Inner projections for two anyons with statistics parameter 2/3 in a trap, with dipolar repulsion

Two anyons in a plane gain the phase exp(iπα), α = 2/3, on exchange, and their wavefunction vanishes at contact. They have H = ½(p₁² + p₂² + r₁² + r₂²) + V in oscillator units, with V = 3/r³ at distance r. E is the lowest level with relative angular momentum −2 + α and an unexcited centre of mass.

Bounds are rounded outwards (lower ones down, upper ones up). Gaps come from the printed numbers.

Write the state as f(r) times the free r^(4/3) exp(−r²/4). On f, H = 10/3 + K + V, and means ⟨…⟩ have the weight r^(11/3) exp(−r²/2). Here Krᵏ = k rᵏ − k(k + 8/3) rᵏ⁻², so Kr = −(11/3)/r + r and Kr² = −28/3 + 2r². Its levels are 0, 2, 4, … ⟨Krᵏ⟩ = 0 and ⟨r⟩ = μ = √2 Γ(17/6)/Γ(7/3) ≈ 2.048363 give ⟨r⁻¹⟩ = (3/11)μ, ⟨r²⟩ = 14/3, ⟨r³⟩ = (17/3)μ, ⟨r⁴⟩ = 280/9, ⟨r⁵⟩ = (391/9)μ, ⟨r⁶⟩ = 7280/27 and ⟨r⁷⟩ = (11339/27)μ.

Schwarz's inequality gives V ≥ |g⟩⟨g|/⟨g²/V⟩ for any g. Choosing g = (K − ε)f makes this weaker repulsion solvable: it lifts as many of K's levels above ε as the quadratic form G = ⟨fg⟩ + ⟨g²/V⟩ has negative directions. Try f = 1, with Kf = 0 and 1/V = r³/3:
⟨r³f²⟩ = ⟨r³⟩ = (17/3)μ.
So G ≈ 3.8691ε² − ε, negative from 0 to 0.258. Hence E − 10/3 ≥ 0.258.

At ε = 0.554, one level must be lifted:
f = 1 + 8r − 0.58r²
g ≈ −29.3333/r + 4.85933 + 3.568r − 0.83868r² (used unrounded)
⟨fg⟩ ≈ ⟨−29.333333/r − 229.80733 + 59.456r + 24.886907r² − 8.77888r³ + 0.4864344r⁴⟩ ≈ −95.0342
⟨g²/V⟩ ≈ ⟨286.81481r − 95.026963r² − 61.903182r³ + 27.959588r⁴ + 1.5265909r⁵ − 1.9949402r⁶ + 0.23446138r⁷⟩ ≈ 95.0097.
G ≈ −0.0245 < 0, so E − 10/3 ≥ 0.554. Bazley's projection on 1, 2, 4, 8 and 16 of K's eigenfunctions gives 0.258, 0.396, 0.501, 0.546 and 0.5592.

Building f from the first n of 1, r, r², …, with Rayleigh–Ritz in the same, encloses E − 10/3. Gaps are relative to V's shift of this level, about 0.562.
n | lower | upper | gap | time
2 | 0.513 | 0.573 | 11% | 7 ms
3 | 0.5541 | 0.5626 | 1.5% | 10 ms
4 | 0.5604 | 0.5620 | 0.28% | 10 ms
6 | 0.56157 | 0.56191 | 0.060% | 20 ms
8 | 0.56159 | 0.56175 | 0.028% | 30 ms
12 | 0.561665 | 0.561679 | 0.0025% | 60 ms
16 | 0.56167677 | 0.56167757 | 0.00014% | 0.11 s
24 | 0.561677144 | 0.561677214 | 1.2×10⁻⁵% | 0.25 s
So 3.895010477 ≤ E ≤ 3.895010548.